O(2) quantum rotors on the triangular tube

Each site of the infinite triangular tube (three legs, joined by a triangle of rungs at every step) has a unit vector n with 2 components, whose squared angular momentum L² has levels l². A site has 2 leg bonds and 2 rung bonds.
H = ½ Σ L_i² − (3/2) Σ_leg n_i·n_j − (3/2) Σ_rung n_i·n_j.
Bound the ground-state energy per site, e.

Bounds are rounded outwards (lower ones down, upper ones up). Gaps come from the printed bounds.

Write the coupling as −3n·γn, where the matrix γ has 1/4 on leg bonds and 1/4 on rung bonds. Then −1 ≤ γ ≤ 1, and dropping L² gives e ≥ −3. Next give each bond the share |γ_ij| of its ends' kinetic energy. Its ground state is rotation invariant, and there it is |γ_ij| times the pendulum L² − 6 cos θ, with cos θ = n_i·n_j, which is tridiagonal on the zonal harmonics C_l, since cos θ C_l = ½(C_(l+1) + C_|l−1|). Its off-diagonal entries are negative, so putting any positive numbers in place of the C_l bounds it by the least ratio of a row's value to its C_l. Successive ratios C_l/C_(l−1) = 0.721, 0.393, 0.235, 0.174, 1, 1, … give at least −4.34. The shares add up to ½ per site, so e ≥ −2.170.

Completing a square gives L_i² ≥ div F_i − F_i² for any tangent field F_i. For a matrix B = b(γ), let F_i be the part of (Bn)_i tangent to the sphere, and s = n_i·(Bn)_i. Then L_i² ≥ B_ii − s + s² − (Bn)_i², and s² − s ≥ −1/4. What is left of H is a quadratic form in unit vectors, which its extreme eigenvalue bounds, so
e ≥ ½ tr b − 1/8 − ½ max(b² + 6γ),
with the trace taken per site and the maximum over −1 ≤ γ ≤ 1. Closed walks, with steps u = 1/4 and v = 1/4, give tr γ² = 2u² + 2v² = 1/4, tr γ³ = 2v³ = 1/32, tr γ⁴ = 6u⁴ + 24u²v² + 6v⁴ = 9/64, tr γ⁵ = 40u²v³ + 10v⁵ = 25/512 and tr γ⁶ = 20u⁶ + 180u⁴v² + 180u²v⁴ + 22v⁶ = 201/2048, while tr γ = 0.
b = 1.86 − 1.61γ has tr b = 1.86 and b² + 6γ = 3.4596 + 0.0108γ + 2.5921γ² ≤ 6.063, so e ≥ −2.227.
b = 2.41 − 1.51γ − 0.79γ² has tr b = 2.2125 and b² + 6γ = 5.8081 − 1.2782γ − 1.5277γ² + 2.3858γ³ + 0.6241γ⁴ ≤ 6.013, so e ≥ −2.026.
b = 2.45 − 1.25γ − 0.68γ² − 0.44γ³ has tr b = 2.26625 and b² + 6γ = 6.0025 − 0.125γ − 1.7695γ² − 0.456γ³ + 1.5624γ⁴ + 0.5984γ⁵ + 0.1936γ⁶ ≤ 6.007, so e ≥ −1.996.
The spherical model's b = √(6 − 6γ) has tr b ≥ 2.3264 by Gauss quadrature, so e ≥ −1.962, which is the spin-wave energy less 1/8, but for rounding and the error of that quadrature.

From above, independent rotors with |ψ|² = exp(κ cos θ) have ⟨cos θ⟩ = m(κ) = I₁(κ)/I₀(κ) and energy (1/8)κm − 3m². At κ = 4.9, m = 0.8910 and e ≤ −1.835. If |ψ|² is the distribution of the directions of correlated Gaussian vectors, the bound is only −1.281.

The table collects the lower bounds, by the degree of b. Gaps to −1.835 are relative to the best trial state's zero-point energy, −1.835 + 3 = 1.165.
method | e ≥ | gap | seconds
single bonds | −2.170 | 29% | –
degree 1 | −2.227 | 34% | 0.003
degree 2 | −2.026 | 16% | 0.005
degree 3 | −1.996 | 14% | 0.006
degree 5 | −1.975 | 12% | 0.008
degree 8 | −1.967 | 11% | 0.04
square root | −1.962 | 11% | 0.07
So −1.962 ≤ e ≤ −1.835. Second-order perturbation theory gives −(9/4 + 9/4)/2 ≈ −2.250, below the proved floor. Spin waves give −3 + 1/2 × 2.327 ≈ −1.84.

With N components, the coupling scaled as N(N − 1), and the better lower bound's gap relative to the size of the upper bound:
N | factor | e ≥ (bonds) | e ≥ (square root) | e ≤ | state | gap
3 | 3 | −6.26 | −5.48 | −5.14 | product | 6.6%
5 | 10 | −20.32 | −17.29 | −16.28 | product | 6.2%
9 | 36 | −71.88 | −60.17 | −56.77 | product | 6.0%
16 | 120 | −237.60 | −196.99 | −188.43 | Gaussian | 4.5%
32 | 496 | −976.00 | −805.02 | −787.51 | Gaussian | 2.2%